Stretching zero-point energy of oxalyl bromide

Consider the 5 bonds of oxalyl bromide (SMILES O=C(Br)C(=O)Br), with the dihedral O–C–C–O near 180°, leaving out all other motion: 1 is C–C (1.563 Å, a = 2.01 Å⁻¹); 2 and 3 are C–O (1.180 Å, a = 2.29 Å⁻¹); 4 and 5 are C–Br (1.942 Å, a = 1.65 Å⁻¹). With Δrᵢ a bond's extension and aᵢ its Morse parameter, let xᵢ = aᵢΔrᵢ ∈ ℝ, pᵢ = −i∂/∂xᵢ and yᵢ = 1 − exp(−xᵢ). Wilson's kinetic matrix and B3LYP/def2-SVP force constants, rounded and without couplings under 0.4%, give symmetric matrices g and f. In cm⁻¹, H = p·gp + y·fy, with

p·gp = 11.4p₁² + 12.9(p₂² + p₃²) + 4.41(p₄² + p₅²) − 7.4(p₁p₂ + p₁p₃) − 3.4(p₁p₄ + p₁p₅) − 5.9(p₂p₄ + p₃p₅),
y·fy = 20700y₁² + 73500(y₂² + y₃²) + 21800(y₄² + y₅²) + 7600(y₁y₂ + y₁y₃) + 2500(y₁y₄ + y₁y₅) − 620y₂y₃ + 13000(y₂y₄ + y₃y₅) + 1700(y₂y₅ + y₃y₄) + 820y₄y₅.

Bound its lowest eigenvalue E. All claims are about this model, not about experiment.

Bounds, including any figure marked "at least", are rounded outwards (lower ones down, upper ones up); within lower bounds, ε and d·η/2 are rounded up. The percentages below come from the printed numbers.

Uncoupled, each bond would be a Morse oscillator with energy √(gᵢᵢfᵢᵢ) − gᵢᵢ/4, in all 482.928 + 2·970.505 + 2·308.959 = 3041.856. Since |2gᵢⱼpᵢpⱼ| ≤ ε(gᵢᵢpᵢ² + gⱼⱼpⱼ²) for ε = |gᵢⱼ|/√(gᵢᵢgⱼⱼ), and likewise for f, paying for the cross terms leaves the shares (−0.092, 0.302, 0.302, 0.368, 0.368) of the gᵢᵢ and (0.686, 0.712, 0.712, 0.737, 0.737) of the fᵢᵢ. With a share that is negative, this way of separating the bonds gives no useful bound.

Completing a square with any vector field F(x) gives p·gp ≥ div F − F·g⁻¹F. Take F = N(y − η) for a matrix N with diagonal d, so that div F = Σdᵢ(1 − yᵢ), and put η = f⁻¹d/2. What remains is a quadratic form, and

E ≥ tr N − d·η/2 whenever f − Nᵀg⁻¹N ⪰ 0.

For N = diag(183.7, 627.7, 627.7, 148.6, 148.6) that matrix has the pivots 14900, 22500, 12100, 7760, 94.6, and E ≥ 1736.3 − 3.02. The choice N = √(gf) makes the matrix vanish. Its trace is half the sum of the harmonic frequencies 427.7, 565.2, 924.4, 1908.5, 1932.1, which before their rounding is at least 2878.99. It has d = (431.68, 955.30, 955.30, 268.36, 268.36) and η = (0.00787, 0.00575, 0.00575, 0.00370, 0.00370), whose unrounded values give d·η/2 ≤ 8.19.

From above, take the product of exp(−bᵢ(1 − mᵢ)xᵢ + bᵢyᵢ), with b = (42.61, 75.48, 75.48, 70.31, 70.31) and means ⟨y⟩ = m = (0.00908, 0.00572, 0.00572, 0.00458, 0.00458). Its energy is 1517.44 (kinetic) + 1517.53 (variances) + 9.20 (m·fm). Ritz's method multiplies it by polynomials in y. Each distance below is to the best opposite bound, 2870.80 or 2871.31, relative to the anharmonic correction 8.19.

method | bound | distance | time
N diagonal | ≥ 1733.28 | 13900% | 30 ms
N on bonds that meet (17 entries) | ≥ 2836.6 | 424% | 30 ms
N full (25 entries) | ≥ 2870.80 | 6.2% | 10 ms
degree 0 (1 function) | ≤ 3044.2 | 2120% | 40 ms
degree 2 (21 functions) | ≤ 2897.1 | 321% | 40 ms
degree 4 (126 functions) | ≤ 2876.1 | 65% | 50 ms
degree 6 (462 functions) | ≤ 2872.3 | 18% | 60 ms
degree 8 (1287 functions) | ≤ 2871.50 | 8.5% | 100 ms
degree 12 (6188 functions) | ≤ 2871.31 | 6.2% | 300 ms

So 2870.80 ≤ E ≤ 2871.31 for oxalyl bromide, and the uncoupled value is too high by at least 170.

Forcing some entries of N to zero, and maximizing its trace again, shows what the 5 kinds of pair with the largest |NᵢⱼNⱼᵢ| are worth; the loss is the fall in the lower bound. Couplings are relative to the geometric mean of the diagonal, and the correlation of the y's is the Ritz state's.

pairs | bonds | in g | in f | correlation | loss
(1,4) (1,5) | C–C, C–Br | −0.240 | 0.059 | −0.189 | 180
(1,2) (1,3) | C–C, C–O | −0.305 | 0.097 | −0.192 | 240
(2,4) (3,5) | C–O, C–Br | −0.391 | 0.162 | −0.246 | 330
(2,3) | C–O, C–O | 0 | −0.004 | 0.008 | 5.9
(4,5) | C–Br, C–Br | 0 | 0.019 | −0.034 | 6.6

Gaps and ratios use the printed bounds unless stated. Intermediate decimals and uncertified values are each rounded from full precision. The final lower bound is that of the full N, kept to eight decimals.